Two qubits with XY exchange, and one mode with rotating-wave coupling

With Pauli matrices X, Y, Z and an untruncated oscillator a, in units of a's quantum,
H = 0.5(Z₁ + Z₂) + X₁X₂ + Y₁Y₂ + a†a + [(0.5X₁ − 0.5iY₁)a† + h.c.].
Bound the ground energy E from below, by sums of squares and by constraints on the ground state's moments.

Bounds are rounded outwards (lower ones down, upper ones up). Gaps and percentages come from the printed numbers.

H is real and commutes with Z₁Z₂(−1)^(a†a). A Ritz state with up to 2 quanta gives E ≤ −2.23606797, which is S ≈ 0.236 below the uncoupled level at −2.000. Dropping the square A†A with A = 0.5X₁ − 0.5iY₁ + a leaves −0.5 + 0.5Z₂ + X₁X₂ + Y₁Y₂, so E ≥ −2.5616, a gap of 1.4 S.

Any other squares A†A may be dropped too, if what remains acts on the qubits alone. Letting A combine a, a† and qubit operators of the same symmetry gives −2.2678, closing 90% of that gap. Further terms in A, the best pair first, with the runners-up in brackets:
Z₁a and Z₁a†: −2.23606798, 99.999997% closed (in their place, the pair with Z₂a would reach about −2.23606798 and that with Z₁Z₂a −2.23606798).

Pruned and rounded, such a certificate is H = R + Σ Qᵢⱼvᵢ†vⱼ, with Q positive semidefinite and given by its lower triangle:
v = (X₁, iY₁, iY₁Z₂, a, a†, Z₁a, Z₁a†),
Q = [0.484; −0.112, 0.051; −0.371, 0.062, 0.31; 0.25, −0.112, −0.138, 0.437; 0.166, −0.028, −0.138, 0.062, 0.063; −0.25, 0.112, 0.138, −0.062, −0.062, 0.437; 0.166, −0.028, −0.138, 0.062, 0.062, −0.062, 0.063].
Expanding reproduces H's terms with oscillators, here up to adjoints:
X₁a: 0.25 + 0.166 + 0.112 − 0.028 = 0.5
iY₁a: 0.25 + 0.166 + 0.112 − 0.028 = 0.5
a†a: 0.437 + 0.063 + 0.437 + 0.063 = 1
X₁Z₂a: 0.138 − 0.138 = 0
iY₁Z₂a: 0.138 − 0.138 = 0
a²: 0.062 − 0.062 = 0
Z₁a²: 0.062 − 0.062 = 0
Z₁a†a: −2·0.062 + 2·0.062 = 0
What remains is R = −0.971 + 0.152Z₁ + 0.376Z₂ + X₁X₂ + Y₁Y₂ − 0.742Z₁Z₂, whose lowest eigenvalue gives E ≥ −2.242. This short version closes 98% of the first gap.

Allowing every A that is linear in the oscillator is the same as minimizing ⟨H⟩ over moments of degree 2 with all ⟨A†A⟩ ≥ 0, and gives −2.23606798. An eigenstate also has ⟨[H, O]⟩ = 0.
A ground state has ⟨O†[H, O]⟩ ≥ 0 as well, since O cannot lower its energy. One case limits the fourth moment:
O = a²: ⟨X₁a†²a − iY₁a†²a + 2a†²a²⟩ ≤ 0.

With O running over the products whose commutator fits the degree, and ⟨Oᵢ†[H, Oⱼ]⟩ a positive matrix, these constraints leave the bound at −2.23606798, a gap of 4.2e-8 S, both at degree 2 (27 moments, 30 ms) and at degree 4 (65 moments, 70 ms). The solver's residuals are bounded with the ground state's ‖aᵏψ‖ ≤ 1, which follows from taking those powers for O. Maximizing ⟨H⟩ under all the constraints gives E ≤ −2.2360679 with no trial state.

With ⟨H⟩ held below the Ritz bound, the squares and commutators of degree 4, with the limits on fourth moments, enclose these moments of the equal mixture of ground states:
moment | optimum with squares of degree 2 (uncertified) | proved
⟨Z₁⟩ | within 1e-4 of 0 | [−0.0001, 0.0001]
⟨Z₂⟩ | −0.200 | [−0.2001, −0.1999]
⟨X₁X₂⟩ | −0.894 | [−0.8945, −0.8944]
⟨Y₁Y₂⟩ | −0.894 | [−0.8945, −0.8944]
⟨X₁a⟩ | −0.224 | [−0.2237, −0.2236]
⟨iY₁a⟩ | −0.224 | [−0.2237, −0.2236]
⟨a²⟩ | within 1e-4 of 0 | [−0.0001, 0.0001]
⟨a†a⟩ | 0.100 | [0.0999, 0.1001]